Bose–Hubbard model on the stacked kagome lattice at fixed chemical potential: moment bootstrap

Each site of the infinite stacked kagome lattice (kagome layers directly above one another) holds any number of bosons, n = b†b. A site has 4 in-plane bonds and 2 interlayer bonds.
H = −Σ_in-plane (b_i†b_j + h.c.) − ¼ Σ_interlayer (b_i†b_j + h.c.) + 15 Σ n_i(n_i − 1) − 42 Σ n_i.
Bound e, the lowest energy per site over all particle numbers.

Bounds and proved ranges are rounded outwards (lower ends down, upper ends up). Gaps come from the rounded bounds.

For a first lower bound, dropping (b_i − b_j)†(b_i − b_j) ≥ 0 from every bond leaves 15n(n − 1) − (93/2)n on each site. For n = 0, 1, 2, … this convex function starts 0, −93/2, −63, −99/2, −6, so e ≥ −63.

Trial states give the upper bounds −54.69 from a mean-field product with ⟨n⟩ = 1.99 and |⟨b⟩| = 0.89; −54.86 from a product of clusters of 3 sites.

The bootstrap works with the moments of a large periodic lattice's ground state, which stays a ground state when averaged over the space group, complex conjugation and the global phase. Let 1 be a neighbour of site 0 across an in-plane bond and 2 be a neighbour across an interlayer bond, and average over the choices. Then
e = −42⟨n⟩ + 15⟨b†²b²⟩ − 4⟨b₀†b₁⟩ − ½⟨b₀†b₂⟩.
Minimizing this under constraints that the ground state obeys gives a lower bound. For any operators O, the matrix ⟨O†O′⟩ is positive (positivity), and ⟨[H, O]⟩ = 0 (stationarity). As no O can lower the energy, the matrix G(O, O′) = ½⟨O†[H, O′] + O′†[H, O]⟩ is positive too (stability). For example,
G(b, b) = 42⟨n⟩ − 30⟨b†²b²⟩ + 4⟨b₀†b₁⟩ + ½⟨b₀†b₂⟩
G(b†, b†) = −42 + 18⟨n⟩ + 30⟨b†²b²⟩ − 4⟨b₀†b₁⟩ − ½⟨b₀†b₂⟩
G(n, n) = 4⟨b₀†b₁⟩ + ½⟨b₀†b₂⟩
G(b², b²) = 54⟨b†²b²⟩ − 60⟨b†³b³⟩ + 8⟨b₀†²b₀b₁⟩ + ⟨b₀†²b₀b₂⟩
G(b†b², b†b²) = 12⟨b†²b²⟩ − 48⟨b†³b³⟩ − 30⟨b†⁴b⁴⟩ + 8⟨b₀†²b₀b₁⟩ + ⟨b₀†²b₀b₂⟩ + 4⟨b₀†³b₀²b₁⟩ + ½⟨b₀†³b₀²b₂⟩
G(b†², b†²) = −108 + 144⟨n⟩ + 306⟨b†²b²⟩ + 60⟨b†³b³⟩ − 16⟨b₀†b₁⟩ − 2⟨b₀†b₂⟩ − 8⟨b₀†²b₀b₁⟩ − ⟨b₀†²b₀b₂⟩
G(b, b†b²) = 12⟨b†²b²⟩ − 30⟨b†³b³⟩ + 4⟨b₀†²b₀b₁⟩ + ½⟨b₀†²b₀b₂⟩

The first rung is positivity for the operators 1, b₀², b₀³, and b, b† and n on site 0 and its 6 neighbours. Later rungs add stationarity and stability, which grow with the moments in use, and these groups of operators with their adjoints (not counting any that the first rung has):
hops (12 operators): b_i†b_j, n_j on bonds at site 0
far (36 operators): b within two steps
cubics (62 operators): b_i, n_i b_i, n_i b_j, b_i†b_j² on the hops' bonds
pairs (25 operators): b_i², b_i b_j there
quartics (37 operators): b_i†²b_i², b_i†²b_i b_j, n_i n_j there
integers: ⟨O†(n₀ − m)(n₀ − m − 1)O′⟩ is positive, for m = 0…3 and O of degree 2 or less
Each dual certificate is checked in interval arithmetic. Its residual is controlled by a priori bounds ⟨b†ᵏbᵏ⟩ ≤ 2.6, 4.0, 4.4, 2.9, … for k = 1, 2, …, which follow from G(bᵏ, bᵏ) ≥ 0.

Each row keeps the earlier constraints. Where there was a choice, the first column shows the gap that each candidate would leave, and the best was taken. Gaps to −54.86 are relative to the size of the best trial state's hopping energy, which is 3.53.
gap if added | added | moments | largest matrix | e ≥ | gap | seconds (other candidates excluded)
– | first rung | 15 | 8 | −63.04 | 232% | 0.04
– | stationarity and stability | 28 | 8 | −63.04 | 232% | 0.03
hops 44%, far 232%, cubics 97%, pairs 232%, quartics 105%, integers 231% | hops | 153 | 20 | −56.40 | 44% | 0.1
far 44%, cubics 41%, pairs 42%, quartics 31%, integers 44% | quartics | 372 | 57 | −55.95 | 31% | 0.6
far 31%, cubics 29%, pairs 31%, integers 30% | cubics | 1021 | 57 | −55.87 | 29% | 4
far 25%, pairs 29%, integers 28% | far | 1500 | 57 | −55.73 | 25% | 8
pairs 25%, integers 24% | integers | 1500 | 57 | −55.71 | 24% | 7
– | pairs | 1500 | 57 | −55.71 | 24% | 11
The last rung has 132 stationarity equations. Its gap is 51% without stability, 41%* without quartics, 30% without cubics, 30% without hops, 28% without far, 25% without stationarity, 25% without integers and still 24% without pairs. An asterisk means that the solver stalled short of the optimum, and the entry is the best that was certified with those constraints or some of them.

Some optimal moments of the first and last rungs follow. They are uncertified, and quantities at an optimum use their unrounded values. Extremizing a moment on the last rung, with the energy held below the best trial state's, proves a range for it. A dash marks a first-rung moment that isn't in e, or a range that wasn't calculated.
moment | first rung | last rung | proved range
⟨n⟩ | 2.05 | 1.98 | 1.84 to 2.11
⟨b†²b²⟩ | 2.15 | 2.11 | 1.77 to 2.52
⟨b₀†b₁⟩ | 2.05 | 0.97 | 0.34 to 1.28
⟨b₀†b₂⟩ | 2.050 | 0.811 | –
⟨n₀n₁⟩ | – | 3.879 | –
⟨b†³b³⟩ | – | 0.487 | –
At the last optimum, G(b, b†b²)² ≤ G(b, b) G(b†b², b†b²) reads 17.3² ≤ 24.0 × 16.6. The bounds leave open whether the density is exactly 2. In all, −55.71 ≤ e ≤ −54.86. Fitted to the last rung's moments, the operator A ≈ b₀ − 1.69n₀b₀ + 0.42 Σ_in-plane b_j − 0.2 Σ_interlayer b_j − 0.16n₀ Σ_in-plane b_j + 0.027n₀ Σ_interlayer b_j + 0.1 Σ_in-plane n_j b_j + 0.24 Σ_interlayer n_j b_j has ⟨A†A⟩ = 0.048 before rounding, against 2.0 for its first term alone, so its square is a nearly tight constraint.

With stationarity, stability, hops, quartics and cubics added, at other chemical potentials:
coefficient of Σ n | e ≥ | trial state's e | ⟨n⟩
−27 | −29.28 | −28.65 | 1.19 to 1.67
−69/2 | −41.75 | −40.65 | 1.52 to 1.99
−99/2 | −71.53 | −70.38 | 1.96 to 2.46
−57 | −89.10 | −87.66 | 2.20 to 2.73